A one-dimensional cluster ABC with contact forces

The real line holds one particle A of mass 2, one particle B of mass 3 and a fixed centre C. H = Σpᵢ²/2mᵢ + Σgᵢⱼδ(xᵢ − xⱼ) over three pairs (ħ = 1), where g(AB) = −2, g(AC) = 0 and g(BC) = −1. Is ABC stable, and where is the bottom E of its spectrum?

Decimal bounds, including those on the margin of stability, are rounded outwards (lower ones down, upper ones up). Percentages come from the printed bounds.

A pair of reduced mass μ has the cusp exp(−κ|x|), with κ = −μg: κ(AB) = 2 × 6/5 = 12/5, κ(AC) = 0 × 2 = 0 and κ(BC) = 1 × 3 = 3. So AB is bound at −½ × 12/5 × 2 = −12/5 and BC is bound at −½ × 3 × 1 = −3/2.

Share each particle's kinetic energy equally among its attractive pairs (one for A, two for B), which then have reduced masses μ(AB) = 3/2 and μ(BC) = 6. That gives E ≥ −Σμg²/2 = −6.

Barta: E is at least the least Hψ/ψ of any positive ψ. The product ψ of the three cusps cancels every δ, and decays in each gap at the rate a = Σκ of the pairs spanning it. With vᵢ = −∂ᵢ ln ψ/mᵢ, the three orderings up to reflection have
ordering | a | v | Hψ/ψ = −Σ½mv² | probability
ABC | 12/5, 3 | −6/5, −1/5, 0 | −36/25 − 3/50 = −3/2 | 1/2
ACB | 12/5, 27/5 | −6/5, 0, 9/5 | −36/25 − 243/50 = −63/10 | 5/18
BAC | 27/5, 3 | −9/5, 6/5, 0 | −243/50 − 36/25 = −63/10 | 2/9
The least value, in ACB and BAC, proves E ≥ −63/10 = −6.3000. The probabilities go as 1/Πa, and averaging gives E ≤ −39/10 = −3.9000.

The v need not be a gradient. Squaring ∂ᵢ + mᵢvᵢ proves E ≥ −max Σ½mv² whenever the separation speeds of two neighbours, before and after their exchange, add up to at least −2g: 4 for AB, 0 for AC and 2 for BC. The centre C keeps v = 0. The optimum rounds to this, with v reversed and negated in mirror images.
ordering | v | Σ½mv²
ABC | −2, −0.48, 0 | 4.3456
ACB | −0.96, 0, 1.52 | 4.3872
BAC | −1.52, 0.96, 0 | 4.3872
In ACB, for instance, AC has 0.96 − 0.96 = 0 with CAB and CB has 1.52 + 0.48 = 2 with ABC. Hence E ≥ −4.3872.

For an upper bound, let the rate in a gap depend freely on the two groups that it separates: a = 2.9 for A–BC, 5 for B–AC and 3.8 for C–AB.
ordering | probability, rounded to sum to 1 | v | Σ½mv² | contacts Σga
ABC | 0.4273 | −1.45, −0.3, 0 | 2.238 | −5.8 − 3.8 = −9.6
ACB | 0.3248 | −1.45, 0, 5/3 | 6.269 | −5
BAC | 0.2479 | −5/3, 0.6, 0 | 4.527 | −10
The unrounded entries give E ≤ −4.0907, and sums of 3, 8 and 24 such functions give −4.1333, −4.1805 and −4.1918 (0.48 s).

Against E ≤ −4.1918, relative gaps are 43% for shared kinetic energy, 50% for Barta and 4.3% for the unrounded v, whose bound is −4.3737 (5 ms). Uncertified, the optimum's multipliers (and the trial state) give probability 0.324 (0.390) to ABC, 0.390 (0.363) to ACB and 0.286 (0.247) to BAC, while ⟨δ⟩ is 2.60 (2.53) for AB, 1.50 (1.81) for AC and 3.54 (3.33) for BC.

Thresholds are −12/5 for C + AB, −3/2 for A + BC and 0 for B + AC. So ABC is stable, by at least 1.7918 and at most 1.9737, against C + AB.